Frustrating spins 1 on a tube of 3 stacked triangles

All 9 sites have spin s = 1. H = Σ J Sᵢ·Sⱼ over 15 bonds:
J = 1 on 1–4, 2–5, 3–6, 4–7, 5–8, 6–9
J = −1 on 1–2, 1–3, 2–3, 7–8, 7–9, 8–9
J = x on 4–5, 4–6, 5–6
As x rises from 0, bound the first point x* at which the ground state's total spin changes.

Bounds are rounded outwards (lower ones down, upper ones up), and the intercepts and slopes of the states' lines are rounded up. Percentages come from the printed bounds.

Write H = A + xB. For x ≤ 0, Lieb–Mattis applies to the sublattices {1,2,3,7,8,9} and {4,5,6}, of spins 6×1 = 6 and 3×1 = 3, so S = 3. Let E be the lowest energy with S = 3, and F that of the other 9 sectors. Certified diagonalization (0.4 s) gives, at x = 0:
S | multiplets | energy ≥ | slope ⟨B⟩ ≤
0 | 232 | −10.584 | 2.400
1 | 603 | −11.651 | 2.553
2 | 750 | −12.750 | 2.560
3 | 672 | −13.864 | 2.525
4 | 468 | −12.308 | 2.674
5 | 258 | −10.453 | 2.689
6 | 111 | −8.300 | 2.561
The 3 sectors left out have energy ≥ −5.783.

Split B into solvable pieces, with S(…) summing spins:
  0.5 S(4,5,6)² ≥ 0
Subtract the squares' s(s+1) terms, 1.5×2 = 3. So B ≥ −3. By Weyl, F ≥ −12.75 − 3x while E's state at x = 0 gives E ≤ −13.863 + 2.525x, so x* ≥ 1.113/5.525 ≥ 0.201.

E and F are concave, so they lie above their chords and below their states' lines ⟨A⟩ + x⟨B⟩. The spin holds while one of E's lines is under F's chords, and has changed once one of F's lines is under E's chords. A coarse scan first finds the spin changed at x = 1, so start there.
x = 1: E ≥ −11.851 with line −12.905 + 1.056x, and F ≥ −12.145 (S = 4) with line −11.504 − 0.64x.
  −13.863 + 2.525x minus F's chord is −1.113 at 0 and 0.807 at 1, so x* ≥ 1×1.113/1.92 ≥ 0.57.
  −11.504 − 0.64x minus E's chord is 2.36 at 0 and −0.293 at 1, so x* ≤ 1×2.36/2.653 ≤ 0.89.
x = 0.7: E ≥ −12.294 with line −13.563 + 1.815x, and F ≥ −11.972 (S = 4) with line −11.607 − 0.519x.
  [0, 0.7] is safe: at worst, at 0.7, −12.292 < −11.972.
  −13.563 + 1.815x minus F's chord is −0.3205 at 0.7 and 0.397 at 1, so x* ≥ 0.7 + 0.3×0.3205/0.7175 ≥ 0.834.
  −11.504 − 0.64x minus E's chord is 0.342 at 0.7 and −0.293 at 1, so x* ≤ 0.7 + 0.3×0.342/0.635 ≤ 0.862.
x = 0.88: E ≥ −12 with line −13.2476 + 1.418x, and F ≥ −12.071 (S = 4) with line −11.5525 − 0.589x.
  −13.2476 + 1.418x minus F's chord is −0.283 at 0.7 and 0.07124 at 0.88, so x* ≥ 0.7 + 0.18×0.283/0.35424 ≥ 0.8438.
  −11.5525 − 0.589x minus E's chord is 0.3292 at 0.7 and −0.07082 at 0.88, so x* ≤ 0.7 + 0.18×0.3292/0.40002 ≤ 0.8482.
x = 0.845: E ≥ −12.0512 with line −13.3245 + 1.5071x, and F ≥ −12.0506 (S = 4) with line −11.5647 − 0.5748x.
  [0.7, 0.845] is safe: at worst, at 0.845, −12.0510 < −12.0506.
  −13.3245 + 1.5071x minus F's chord is −0.0004005 at 0.845 and 0.072748 at 0.88, so x* ≥ 0.845 + 0.035×0.0004005/0.0731485 ≥ 0.8451.
  −11.5647 − 0.5748x minus E's chord is 0.000794 at 0.845 and −0.070524 at 0.88, so x* ≤ 0.845 + 0.035×0.000794/0.071318 ≤ 0.8454.

So 0.8451 ≤ x* ≤ 0.8454. The width is 0.035% of the lower end, and Weyl's bound reached 24% of that end. To first order in x, S = 0 would cross at (−10.584 + 13.864)/(2.525 − 2.4) ≈ 26.2. Classical spins start to cant near 0.500. Further diagonalization finds a ground state with S = 4 at x = 0.848, 1 and 1.5; S = 5 at x = 2; S = 0 at x = 3, 5 and 10.